Which solvable potential comes closest to a donor with a Gaussian central cell?

In the continuum in three dimensions, H = −½∇² + V(r) in atomic units, with V(r) = −1/r − 0.5e^(−0.25r²). With n radial nodes, bound the levels (n = 0, ℓ = 1), (n = 1, ℓ = 0), (n = 0, ℓ = 2) and (n = 2, ℓ = 0) by pointwise comparison with solvable potentials. Errors, in brackets, are relative to the binding energy.

Bounds are rounded outwards (lower ones down, upper ones up). Errors and the gap come from the printed numbers.

Let U be V plus the centrifugal term. If U − W ≥ c everywhere, min–max puts each level above c plus W's level, and U − W ≤ c puts it below. Each c is proved in interval arithmetic, for rounded parameters. Only some of the forms tried are listed. On each side the last is the best, leaving aside any that barely improves on a simpler one. Errors are measured from the middle of the node count's interval.

For n = 0, ℓ = 1, U = −1/r − 0.5e^(−0.25r²) + 1/r², and a validated node count gives −0.18450 < E < −0.18449.
- The Pöschl–Teller form, W = ½[α²s(s − 1)/sinh²(αr) − α²b(b + 1) sech²(αr)], has the level ½[−α²(b − s − 2n)²] if b > s + 2n. With α = 0.53, s = 1.69 and b = 2.23: W = 0.163778745/sinh²(0.53r) − 1.011647305 sech²(0.53r) and U − W ≥ −0.15029, tightest at r ≈ 1.2 and 3.7. Adding ½[−(0.53·0.54)²] ≈ −0.04096 gives E ≥ −0.1913 (3.7%).
- The Coulomb form, W = ½[s(s − 1)/r² − b/r], has the level ½[−b²/(2n + 2s)²]. With s = 2 and b = 2: W = 1/r² − 1/r and U − W ≤ 0, tightest at r = ∞. Adding ½[−(2/4)²] ≈ −0.1250 gives E ≤ −0.125 (32%).
- Kratzer, with s = 2.22 and b = 3.93: W = 1.3542/r² − 1.965/r and U − W ≤ 0.2297, tightest at r ≈ 0.84 and 3.0. Adding ½[−(3.93/4.44)²] ≈ −0.3917 gives E ≤ −0.162 (12%).
- The Eckart form, W = ½[s(s − 1)α²/sinh²(αr) − bα coth(αr)], has the level ½[−b²/(2n + 2s)² − α²(n + s)²] if b > 2α(n + s)². With α = 0.17, s = 2.31 and b = 4.5: W = 0.043727145/sinh²(0.17r) − 0.3825 coth(0.17r) and U − W ≤ 0.3848, tightest at r ≈ 0.99 and 3.0. Adding ½[−(4.5/4.62)² − 0.3927²] ≈ −0.5515 gives E ≤ −0.166 (10%).
The gap is 14%. This is how far the two best curves lie from U:
r | 1 | 1.8 | 3.1 | 5 | 7.5
probability inside r | 2% | 14% | 50% | 85% | 98%
Pöschl–Teller, below | 0.0028 | 0.0022 | 0.0007 | 0.0060 | 0.0359
Eckart, above | 0.0011 | 0.0181 | 0.0004 | 0.0401 | 0.0691

For n = 1, ℓ = 0, U = −1/r − 0.5e^(−0.25r²), and a validated node count gives −0.1556 < E < −0.1555.
- Coulomb, with s = 1 and b = 2.86: W = −1.43/r and U − W ≥ 0, tightest at r ≈ 1.4 and ∞. Adding ½[−(2.86/4)²] ≈ −0.2556 gives E ≥ −0.256 (65%).
- Pöschl–Teller, with α = 0.66, s = 0.63 and b = 2.93: W = −0.05076918/sinh²(0.66r) − 2.50794522 sech²(0.66r) and U − W ≥ −0.2105, tightest at r ≈ 0.24 and 3.6. Adding ½[−(0.66·0.3)²] ≈ −0.0196 gives E ≥ −0.231 (49%).
- Eckart, with α = 0.16, s = 1 and b = 3.4: W = −0.272 coth(0.16r) and U − W ≥ 0.1924, tightest at r ≈ 1.8 and 8.1. Adding ½[−(3.4/4)² − 0.32²] ≈ −0.4125 gives E ≥ −0.221 (42%).
- Coulomb, with s = 1 and b = 2: W = −1/r and U − W ≤ 0, tightest at r = ∞. Adding ½[−(2/4)²] ≈ −0.1250 gives E ≤ −0.125 (20%).
- Kratzer, with s = 1.05 and b = 2.47: W = 0.02625/r² − 1.235/r and U − W ≤ 0.0484, tightest at r ≈ 4.2. Adding ½[−(2.47/4.1)²] ≈ −0.1815 gives E ≤ −0.133 (14%).

For n = 0, ℓ = 2, U = −1/r − 0.5e^(−0.25r²) + 3/r², and a validated node count gives −0.05683 < E < −0.05682.
- Kratzer, with s = 2.43 and b = 1.45: W = 1.73745/r² − 0.725/r and U − W ≥ −0.01498, tightest at r ≈ 9.2. Adding ½[−(1.45/4.86)²] ≈ −0.04451 gives E ≥ −0.0595 (4.7%).
- Pöschl–Teller, with α = 0.097, s = 1.66 and b = 3.66: W = 0.0051542502/sinh²(0.097r) − 0.0802380702 sech²(0.097r) and U − W ≥ −0.03905, tightest at r ≈ 6.8 and 13. Adding ½[−(0.097·2)²] ≈ −0.01882 gives E ≥ −0.0579 (1.9%).
- The oscillator form, W = ½[s(s − 1)/r² + b²r²], has the level ½[b(4n + 2s + 1)]. With s = 3 and b = 0.0233: W = 3/r² + 0.000271445r² and U − W ≤ −0.12236, tightest at r ≈ 12. Adding ½[0.0233·7] ≈ 0.08155 gives E ≤ −0.0408 (28%).
- Pöschl–Teller, with α = 0.077, s = 3 and b = 6.93: W = 0.017787/sinh²(0.077r) − 0.16291380105 sech²(0.077r) and U − W ≤ 0.00008, tightest at r ≈ 10 and ∞. Adding ½[−(0.077·3.93)²] ≈ −0.04579 gives E ≤ −0.0457 (20%).
- Coulomb, with s = 3 and b = 2: W = 3/r² − 1/r and U − W ≤ 0, tightest at r = ∞. Adding ½[−(2/6)²] ≈ −0.05556 gives E ≤ −0.0555 (2.3%).

For n = 2, ℓ = 0, U = −1/r − 0.5e^(−0.25r²), and a validated node count gives −0.06367 < E < −0.06366.
- Eckart, with α = 0.11, s = 1 and b = 3.2: W = −0.176 coth(0.11r) and U − W ≥ 0.11944, tightest at r ≈ 1.7 and 11. Adding ½[−(3.2/6)² − 0.33²] ≈ −0.19667 gives E ≥ −0.0773 (21%).
- Coulomb, with s = 1 and b = 2: W = −1/r and U − W ≤ 0, tightest at r = ∞. Adding ½[−(2/6)²] ≈ −0.05556 gives E ≤ −0.0555 (13%).

By these comparisons, the step from (n = 0, ℓ = 1) up to (n = 1, ℓ = 0) is between −0.06 and 0.06, which leaves their order open.